Anticommuting sets for five Pauli strings on four qubits

Each site has a spin ½ with Pauli matrices X, Y, Z, and a string is a product of these. Enclose the lowest eigenvalue E₀ of
  (a) H = −2Y₁X₂ − Y₁X₄ − X₁Z₄ − Z₁Z₄ + 2Z₁X₃Z₄
  (b) H = −2Y₁X₂ + 3Y₁X₄ + 2X₁Z₄ + Z₁Z₄ + 2Z₁X₃Z₄
  (c) H = −2Y₁X₂ + 2Y₁X₄ + X₁Z₄ + 3Z₁Z₄ − 2Z₁X₃Z₄

Bounds are rounded outwards (lower ones down, upper ones up). Percentages come from the rounded numbers as printed.

(a) Giving each term its own lowest eigenvalue, E₀ ≥ −7. These terms anticommute:
  Y₁X₂ with X₁Z₄, Z₁Z₄, Z₁X₃Z₄
  X₁Z₄ with Z₁Z₄, Z₁X₃Z₄
A sum Σ aP of mutually anticommuting strings squares to Σ a², so it is at least −√(Σ a²). Splitting the terms into such groups,
  −2Y₁X₂ − X₁Z₄ + 2Z₁X₃Z₄ ≥ −√(4 + 1 + 4) = −3
  −Y₁X₄ − Z₁Z₄ ≥ −2 (term by term)
and E₀ ≥ −5.

Putting a = ⟨P⟩ gives Σ⟨P⟩² ≤ 1 on any such set. These inequalities can be added with weights, even where the sets overlap. The weighted sets
  3 × {Y₁X₄}
  4 × {Y₁X₂, X₁Z₄, Z₁Z₄}
  8 × {Y₁X₂, X₁Z₄, Z₁X₃Z₄}
add up to 12⟨Y₁X₂⟩² + 3⟨Y₁X₄⟩² + 12⟨X₁Z₄⟩² + 4⟨Z₁Z₄⟩² + 8⟨Z₁X₃Z₄⟩² ≤ 15. By Cauchy–Schwarz, with each squared coupling divided by its coefficient in that sum,
  ⟨H⟩² ≤ 15·(4/12 + 1/3 + 1/12 + 1/4 + 4/8) = 45/2,
so E₀ ≥ −3√10/2 ≥ −4.7435.

For an upper bound, take these blocks side by side (unnormalized, with Z = 1 on ↑):
  7|↑↑↑⟩ − i|↑↑↓⟩ + 2|↑↓↓⟩ + |↓↑↑⟩ + 7i|↓↑↓⟩ + 2i|↓↓↑⟩ on sites 1, 2 and 4, with ⟨X₁Z₄⟩ = 7/27, ⟨Y₁X₂⟩ = 14/27, ⟨Y₁X₄⟩ = 1, ⟨Z₁Z₄⟩ = 22/27
  |↑⟩ − |↓⟩ on site 3, with ⟨X₃⟩ = −1
A term's mean is the product of its parts' means in the blocks. This gives ⟨H⟩ = −2·(14/27) − 1 − 7/27 − 22/27 + 2·(22/27)·(−1) = −128/27 ≤ −4.7407.

Hence −4.7435 ≤ E₀ ≤ −4.7407, a gap of 0.059% of the trial energy's depth below the spectrum's mean (at 0). Numerically (uncertified) E₀ ≈ −4.74166, so the lower bound has 66% of the slack.

(b) Term by term, E₀ ≥ −10. Grouping the terms,
  −2Y₁X₂ + 2X₁Z₄ + 2Z₁X₃Z₄ ≥ −√(4 + 4 + 4) = −2√3
  3Y₁X₄ + Z₁Z₄ ≥ −4 (term by term)
and E₀ ≥ −4 − 2√3 ≥ −7.4642.

The weighted sets
  2 × {Y₁X₄}
  1 × {Y₁X₂, X₁Z₄, Z₁Z₄}
  2 × {Y₁X₂, X₁Z₄, Z₁X₃Z₄}
add up to 3⟨Y₁X₂⟩² + 2⟨Y₁X₄⟩² + 3⟨X₁Z₄⟩² + ⟨Z₁Z₄⟩² + 2⟨Z₁X₃Z₄⟩² ≤ 5. By Cauchy–Schwarz,
  ⟨H⟩² ≤ 5·(4/3 + 9/2 + 4/3 + 1 + 4/2) = 305/6,
so E₀ ≥ −7.1298.

For an upper bound, take these blocks side by side:
  (1 + i)|↑↑⟩ − 4i|↑↓⟩ − 4|↓↑⟩ + (1 − i)|↓↓⟩ on sites 1 and 4, with ⟨Y₁⟩ = 4/9, ⟨X₁Z₄⟩ = −4/9, ⟨Y₁X₄⟩ = −1, ⟨Z₁Z₄⟩ = −7/9
  |↑⟩ + |↓⟩ on site 2, with ⟨X₂⟩ = 1
  |↑⟩ + |↓⟩ on site 3, with ⟨X₃⟩ = 1
This gives ⟨H⟩ = −2·(4/9) + 3·(−1) + 2·(−4/9) − 7/9 + 2·(−7/9) = −64/9 ≤ −7.1111.

Hence −7.1298 ≤ E₀ ≤ −7.1111, a gap of 0.26% of the trial energy's depth below the spectrum's mean (at 0). Numerically E₀ ≈ −7.1231, so the upper bound has 64% of the slack.

(c) Term by term, E₀ ≥ −10. Grouping the terms,
  −2Y₁X₂ + X₁Z₄ + 3Z₁Z₄ ≥ −√(4 + 1 + 9) = −√14
  2Y₁X₄ − 2Z₁X₃Z₄ ≥ −4 (term by term)
and E₀ ≥ −4 − √14 ≥ −7.7417.

The weighted sets
  2 × {Y₁X₄}
  3 × {Y₁X₂, X₁Z₄, Z₁Z₄}
  2 × {Y₁X₂, X₁Z₄, Z₁X₃Z₄}
add up to 5⟨Y₁X₂⟩² + 2⟨Y₁X₄⟩² + 5⟨X₁Z₄⟩² + 3⟨Z₁Z₄⟩² + 2⟨Z₁X₃Z₄⟩² ≤ 7. By Cauchy–Schwarz,
  ⟨H⟩² ≤ 7·(4/5 + 4/2 + 1/5 + 9/3 + 4/2) = 56,
so E₀ ≥ −2√14 ≥ −7.4834.

For an upper bound, start from the uniform mixture with Y₁X₄ = Z₁Z₄ = −1, Z₁X₃Z₄ = 1. With c = cos θ and s = sin θ, U = exp(iθG/2) has U†PU = cP + i·sPG if P anticommutes with G. Apply U in turn for
  G = X₁X₂Z₄, c₁ = 12/13, s₁ = −5/13
  G = Y₁, c₂ = 40/41, s₂ = −9/41
Only products of the fixed strings have nonzero means in the starting state, so ⟨Y₁X₂⟩ = −s₁ = 5/13, ⟨Y₁X₄⟩ = −1, ⟨X₁Z₄⟩ = c₁s₂ = −108/533, ⟨Z₁Z₄⟩ = −c₁c₂ = −480/533, ⟨Z₁X₃Z₄⟩ = c₁c₂ = 480/533. This gives ⟨H⟩ = −2·(5/13) + 2·(−1) − 108/533 + 3·(−480/533) − 2·(480/533) = −3984/533 ≤ −7.4746.

Hence −7.4834 ≤ E₀ ≤ −7.4746, a gap of 0.12% of the trial energy's depth below the spectrum's mean (at 0). Numerically E₀ ≈ −7.47723, so the lower bound has 70% of the slack.